A Landau-level droplet of ten bosons at L = 7 with Coulomb repulsion: bounds from pair numbers

Ten bosons in the plane are restricted to one Landau level, with orbitals of angular momentum 0, 1, 2, … and total angular momentum L = 7, which leaves 15 states. A pair of relative angular momentum m (even) has the energy V_m = (2m − 1)!!/(2m)!!, which is 1/r in the lowest level, scaled. Bound the least interaction energy E.

After allowing for any numerical error, bounds are rounded outwards (lower ones down, upper ones up).

The energy is Σ V_m n_m, where n_m ≥ 0 is the mean number of pairs with that m, so conditions on the n_m bound it from below. The m of the 45 pairs sum to 10/2 times the part of L that isn't in the centre of mass, so Σ m n_m ≤ 10·7/2 = 35, a mean m ≤ 7/9. The optimum, on the convex hull of V_m, is n₀ = 27.5 and n₂ = 17.5, with V₀ = 1 and V₂ = 3/8, so E ≥ 27.5·1 + 17.5·(3/8) → 34.06.

The guiding-centre structure factor at wave number √x is a mean square. Averaged over directions, that says S(x) = 5 exp(x/2) + Σ n_m L_m(x) ≥ 0, with Laguerre's L_m. That optimum satisfies this at all 19 points tried, so nothing is gained.

From above, the best single configuration, in the orbitals 0⁷ 2² 3¹ (exponents are occupations), has n₀, n₂, …, n₆ ≈ 31.38, 13.00, 0.63, 0 and, from all its unrounded n_m, E ≤ 36.43. Diagonalization gives 27.50, 17.50, 0, 0 and E ≤ 34.07. So the pair bound is already sharp, to within 10⁻⁶ before rounding.

For L = 4 to 9, the best of these methods, rerun at each L, put E in [38.75, 38.76], [37.18, 37.19], [35.62, 35.63], [34.06, 34.07], [32.50, 32.51], [30.93, 30.94]. So it falls strictly on reaching L = 5, 6, 7, 8 and 9, where the lowest state can't be a centre-of-mass excitation.